Proving the ground-state spin of a seven-site cluster with 14 bonds as the repulsion varies

The seven sites have one orbital each, and the 14 bonds are 1–2–…–7, 1–7, 2–4, 2–6, 3–6, 3–7, 4–6, 4–7 and 5–7. The Hamiltonian is H = −t Σ hᵢⱼ + U Σ nᵢ↑nᵢ↓, where hᵢⱼ = Σσ (c†ᵢσ cⱼσ + h.c.) hops along a bond. Here t = −1, so energies are in units of |t|.

E(S) is the finite model's lowest energy with five electrons and total spin S. Which spin is lowest at each point of 8 ≤ U ≤ 24?

Lower bounds are rounded down, intervals where the spin is proved are rounded inwards, and those that contain a crossing outwards. Percentages come from the printed intervals.

The one-electron levels are −2.280, −1.664, −1, −0.444, 0.362, 0.771 and 4.255, so five free electrons leave an open shell, with one in the orbital at −1. Values on a grid prove nothing in between, but each E is a minimum of functions linear in U, and so is concave. It therefore lies above the chord through any two lower bounds, between their points, and below the straight line ⟨H(U)⟩ of any one trial state, whose slope is that state's number of doubly occupied sites. The lower bounds below come from verified Cholesky factorizations (the numbers of multiplets are 490 for S = 1/2 and 224 for S = 3/2; 0.4 s in all), and the lines from the lowest state at each point, rounded upwards.

U | E(1/2) ≥ | line above E(1/2) | E(3/2) ≥ | line above E(3/2) | other spins ≥
8 | −6.1709 | −7.0388 + 0.1085U | −6.0364 | −6.5553 + 0.0649U | −5.0263
12 | −5.8640 | −6.5101 + 0.0539U | −5.8503 | −6.2485 + 0.0332U | −5.0263
13 | −5.8140 | −6.4183 + 0.0465U | −5.8193 | −6.1943 + 0.0289U | −5.0263
16 | −5.6991 | −6.2025 + 0.0315U | −5.7475 | −6.0651 + 0.0199U | −5.0263
24 | −5.5291 | −5.8726 + 0.0144U | −5.6386 | −5.8619 + 0.0094U | −5.0263

The lines above E(3/2) from U = 16 and 24 meet at U ≈ 19.352, at a height of −5.6800. The nearest rival chord, under E(1/2), is at −5.6279 there and clears both ends too, so S = 3/2 on that whole interval. Between U = 12 and 13, the chord under E(3/2) minus the line −6.5101 + 0.0539U above E(1/2) goes from 0.0130 to −0.0099, which gives S = 1/2 from 12 up to 12.567. Between U = 13 and 12, the chord under E(1/2) minus the line −6.1943 + 0.0289U above E(3/2) goes from 0.0046 to −0.0165, which gives S = 3/2 from 13 down to 12.79. The points were chosen one at a time, each near the middle of a long stretch that was still open. Using every interval's chords and the lines from its two ends, they decide this much:

point added | proved | share of the range left open
8 and 24 | S = 1/2 on (8, 9.6); S = 3/2 on (20.51, 24) | 68%
16 | S = 1/2 on (8, 9.85); S = 3/2 on (14.79, 24) | 31%
12 | S = 1/2 on (8, 12.46); S = 3/2 on (13.74, 24) | 8.0%
13 | S = 1/2 on (8, 12.64); S = 3/2 on (12.79, 24) | 0.94%

The doublet and the quartet cross somewhere in 12.64 ≤ U ≤ 12.79. At U = 13 their lines' slopes are 0.0465 and 0.0289, so raising U favours the quartet.